Excited levels of the field of an exponential charge, bounded by tangent power laws

In the continuum in three dimensions, H = −½∇² + V(r) in atomic units, with V(r) = −1/r + (1/r + 0.02)e^(−0.04r). A level (n,ℓ) has n radial nodes and angular momentum ℓ. Bound (0,5), (1,4), (2,2), (3,1), (0,6), (2,3), (1,5), (8,1) and (0,20), with errors relative to each level's binding energy.

Bounds are rounded outwards (lower ones down, upper ones up). Errors and gaps come from the printed numbers.

Here V′ = 1/r² + (−1/r² − 0.04/r − 0.0008)e^(−0.04r) is positive, and V″ = (2/r³ + 0.08/r² + 0.0016/r + 0.000032)e^(−0.04r) − 2/r³. If V is a convex function of h(r), each tangent c + a h lies below V and bounds every level from below, by min–max. Concavity gives upper bounds. Any contact radius t is valid. The tables round the best t, and give the tangent's a and c, the level in the potential a h, and the bound that results. Errors are measured from the middle of the node count's intervals, in the last table.

For h = −1/r, rV″ + 2V′ = 0.000032r e^(−0.04r) is positive, so V is convex in h. Then a = 1 + (−1 − 0.04t − 0.0008t²)e^(−0.04t) and c = −0.0008(25 + t)e^(−0.04t). The Coulomb levels give E ≥ c − 0.5a²/N², with N = n + ℓ + 1. This is best where t³V′ = t + (−t − 0.04t² − 0.0008t³)e^(−0.04t) equals N².
level | N | t | a | c | level of a h | lower | error
(0,5) | 6 | 69 | 0.52096 | −0.004760 | −0.003769 | −0.00853 | 3.8%
(1,4) | 6 | 69 | 0.52096 | −0.004760 | −0.003769 | −0.00853 | 12%
(2,2) | 5 | 59 | 0.4198 | −0.006345 | −0.003525 | −0.00987 | 24%
(3,1) | 5 | 59 | 0.4198 | −0.006345 | −0.003525 | −0.00987 | 36%
(0,6) | 7 | 80 | 0.6201 | −0.003424 | −0.003924 | −0.00735 | 3.4%
(2,3) | 6 | 69 | 0.52096 | −0.004760 | −0.003769 | −0.00853 | 22%
(1,5) | 7 | 80 | 0.6201 | −0.003424 | −0.003924 | −0.00735 | 11%
(8,1) | 10 | 118 | 0.8497 | −0.001020 | −0.003610 | −0.00463 | 57%
(0,20) | 21 | 440 | 0.999996058 | −0.00000000845 | −0.00113377791 | −0.0011337864 | 0.00052%

For h = r², rV″ − V′ = (3/r² + 0.12/r + 0.0024 + 0.000032r)e^(−0.04r) − 3/r² is negative, so V is concave in h. Then a = 0.5/t³ − 0.0004(1250 + 50t + t²)e^(−0.04t)/t³ and c = (1.5/t + 0.04 + 0.0004t)e^(−0.04t) − 1.5/t. The oscillator gives E ≤ c + M√(0.5a), with M = 4n + 2ℓ + 3. This is best where t³V′ = t + (−t − 0.04t² − 0.0008t³)e^(−0.04t) equals 0.25M².
level | M | t | a | c | level of a h | upper | error
(0,5) | 13 | 74 | 7.006×10⁻⁷ | −0.015613 | 0.007694 | −0.00791 | 3.8%
(1,4) | 15 | 85 | 5.376×10⁻⁷ | −0.014588 | 0.007777 | −0.00681 | 10%
(2,2) | 15 | 85 | 5.376×10⁻⁷ | −0.014588 | 0.007777 | −0.00681 | 14%
(3,1) | 17 | 97 | 4.0747×10⁻⁷ | −0.013517 | 0.007673 | −0.00584 | 19%
(0,6) | 15 | 85 | 5.376×10⁻⁷ | −0.014588 | 0.007777 | −0.00681 | 4.2%
(2,3) | 17 | 97 | 4.0747×10⁻⁷ | −0.013517 | 0.007673 | −0.00584 | 17%
(1,5) | 17 | 97 | 4.0747×10⁻⁷ | −0.013517 | 0.007673 | −0.00584 | 12%
(8,1) | 37 | 340 | 1.272×10⁻⁸ | −0.004412 | 0.002951 | −0.00146 | 50%
(0,20) | 43 | 460 | 5.1368×10⁻⁹ | −0.0032609 | 0.0021792 | −0.001081 | 4.7%

A validated node count gives the true levels. They are shown with the gap between the best bounds above, the uncertified mean radius, and the local power 1 + rV″/V′ there:
level | E between | envelope gap | ⟨r⟩ | power
(0,5) | −0.008219 and −0.008218 | 7.5% | 74.2 | 0.18
(1,4) | −0.007601 and −0.007600 | 23% | 84.7 | −0.002
(2,2) | −0.007947 and −0.007946 | 39% | 84.0 | 0.01
(3,1) | −0.007238 and −0.007237 | 56% | 94.9 | −0.16
(0,6) | −0.007109 and −0.007108 | 7.6% | 85.1 | −0.01
(2,3) | −0.007008 and −0.007007 | 38% | 95.7 | −0.17
(1,5) | −0.006630 and −0.006629 | 23% | 96.5 | −0.18
(8,1) | −0.002947 and −0.002946 | 108% | 249 | −0.98
(0,20) | −0.001133781 and −0.001133780 | 4.7% | 452 | −1.00

Of the eight steps between these levels in order of energy, the envelopes prove (1,5) < (8,1) and (8,1) < (0,20). Convexity in −1/r itself (Baumgartner–Grosse–Martin) puts (1,4) above (0,5), (2,3) above (1,4), (3,1) above (2,2) and (1,5) above (0,6), in fact by 0.00062, 0.00059, 0.00071 and 0.00048. Concavity in r² puts (2,2) below (1,4), (1,4) below (0,6), (3,1) below (2,3) and (2,3) below (1,5), in fact by 0.00035, 0.00049, 0.00023 and 0.00038.